The one-dimensional exponential model of H₅⁺

Four electrons on a continuous line repel by w(r) = exp(−r/3), in atomic units. Fixed nuclei of charges 1, 1, 1, 1 and 1 at x = −8, −4, 0, 4 and 8 attract each with v(x) = −exp(−|x + 8|/3) − exp(−|x + 4|/3) − exp(−|x|/3) − exp(−|x − 4|/3) − exp(−|x − 8|/3). E is the lowest singlet, and E′ the second singlet. Nuclear repulsion is not included.

Bounds, including those on v and orbital energies, are rounded outwards (lower ones down, upper ones up). Gaps come from the printed numbers.

Cutting the line at ±17 with Neumann conditions can only lower E, and v ≥ −0.068 outside. With one, two, three or four electrons out there, their repulsion dropped and the rest bounded as below, the energy is at least −3.520 − 0.068 = −3.588, −2.607 − 2 × 0.068 = −2.743, −1.418 − 3 × 0.068 = −1.622 or −4 × 0.068 = −0.272. So a lower bound for |x| < 17 holds on the whole line, up to −3.588.

At the nuclei, v(0) = −exp(−8/3) − exp(−4/3) − 1 − exp(−4/3) − exp(−8/3) = −1.666, v(4) = −exp(−4) − exp(−8/3) − exp(−4/3) − 1 − exp(−4/3) = −1.615 and v(8) = −exp(−16/3) − exp(−4) − exp(−8/3) − exp(−4/3) − 1 = −1.356. Inside the cuts, orbitals 1 to 5 have energies of at least −1.418, −1.332, −1.251, −1.094, −1.041. Dropping w gives E ≥ −2 × 1.418 − 2 × 1.332 = −5.500.

A preliminary trial state gives E ≤ −4.16. Bazley's inequality w ≥ P[P(w + c)⁻¹P]⁻¹P − c holds for any projection P and shift c > 0. If P keeps the orbital products with energy under the cutoff −4.16 + 6c, all others stay at or above −4.16, and a finite matrix gives the bound. Projected singly, the pairs in the orbitals (1,1,2,2), even or odd under exchange, would trade means for harmonic means:
pair | number | ⟨w⟩ | 1/⟨1/(w + 0.05)⟩ − 0.05
(1,1) even | 1 | 0.494 | 0.345
(1,2) odd | 3 | 0.344 − 0.131 ≈ 0.213 | 0.148
(1,2) even | 1 | 0.344 + 0.131 ≈ 0.475 | 0.343
(2,2) even | 1 | 0.367 | 0.156
First order is about −5.500 + 0.494 + 3 × 0.213 + 0.475 + 0.367 ≈ −3.525. The cutoff −3.86 keeps 405 singlets and gives −4.195. The best trial state's main configurations in the first eight orbitals have these uncertified weights.
orbitals | energy | in that matrix's lowest state | in the best trial state
(1,1,2,4) | −2 × 1.418 − 1.332 − 1.094 = −5.262 | 0.1567 | 0.1564
(1,2,4,5) | −1.418 − 1.332 − 1.094 − 1.041 = −4.885 | 0.1049 | 0.1058
(1,2,3,4) | −1.418 − 1.332 − 1.251 − 1.094 = −5.095 | 0.0838 | 0.0840
(1,2,2,5) | −1.418 − 2 × 1.332 − 1.041 = −5.123 | 0.0830 | 0.0830
(1,2,2,3) | −1.418 − 2 × 1.332 − 1.251 = −5.333 | 0.0725 | 0.0721
(1,1,2,2) | −2 × 1.418 − 2 × 1.332 = −5.500 | 0.0617 | 0.0613
(1,1,5,5) | −2 × 1.418 − 2 × 1.041 = −4.918 | 0.0570 | 0.0570
all others | – | 0.3804 | 0.3804

Rayleigh–Ritz with walls at ±17 gives upper bounds, and gaps are relative to w's effect, 1.31.
c | cutoff | Neumann states | lower | upper | gap | time
0.05 | −3.86 | 405 | −4.1947 | −4.1936 | 0.084% | 0.15 s
0.15 | −3.26 | 1128 | −4.19422 | −4.19383 | 0.030% | 0.72 s
So −4.19422 ≤ E ≤ −4.19383. Removing electrons in turn (the least spin is lowest, by Lieb–Mattis) leaves H₅²⁺ in [−3.51920, −3.51914], costing 0.67463 to 0.67508, then H₅³⁺ in [−2.60665, −2.60664], costing 0.91249 to 0.91256, then H₅⁴⁺ in [−1.41746, −1.41745], costing 1.18918 to 1.18920.

The same method encloses the other state.
state | bound without w (inside the cuts) | main orbitals and weight | lower | upper | minus E
second singlet | −5.419 | (1,2,4,5), 17% | −4.16512 | −4.16477 | [0.02871, 0.02945]

Moving the five nuclei gives:
spacings | nuclear repulsion | that plus E | E′ − E
3, 3, 3, 3 | 4w(3) + 3w(6) + 2w(9) + w(12) = 1.9954 | [−2.9896, −2.9882] | [0.0935, 0.0964]
3.5, 3.5, 3.5, 3.5 | 4w(3.5) + 3w(7) + 2w(10.5) + w(14) = 1.6063 | [−2.93918, −2.93835] | [0.05338, 0.05512]
4, 4, 4, 4 | 4w(4) + 3w(8) + 2w(12) + w(16) = 1.304298 | [−2.88993, −2.88953] | [0.02871, 0.02945]
4.5, 4.5, 4.5, 4.5 | 4w(4.5) + 3w(9) + 2w(13.5) + w(18) = 1.0666 | [−2.8462, −2.8449] | [0.0133, 0.0164]
5.5, 5.5, 5.5, 5.5 | 4w(5.5) + 3w(11) + 2w(16.5) + w(22) = 0.7250 | [−2.7746, −2.7724] | [0.0013, 0.0056]
The total rises at each step outwards.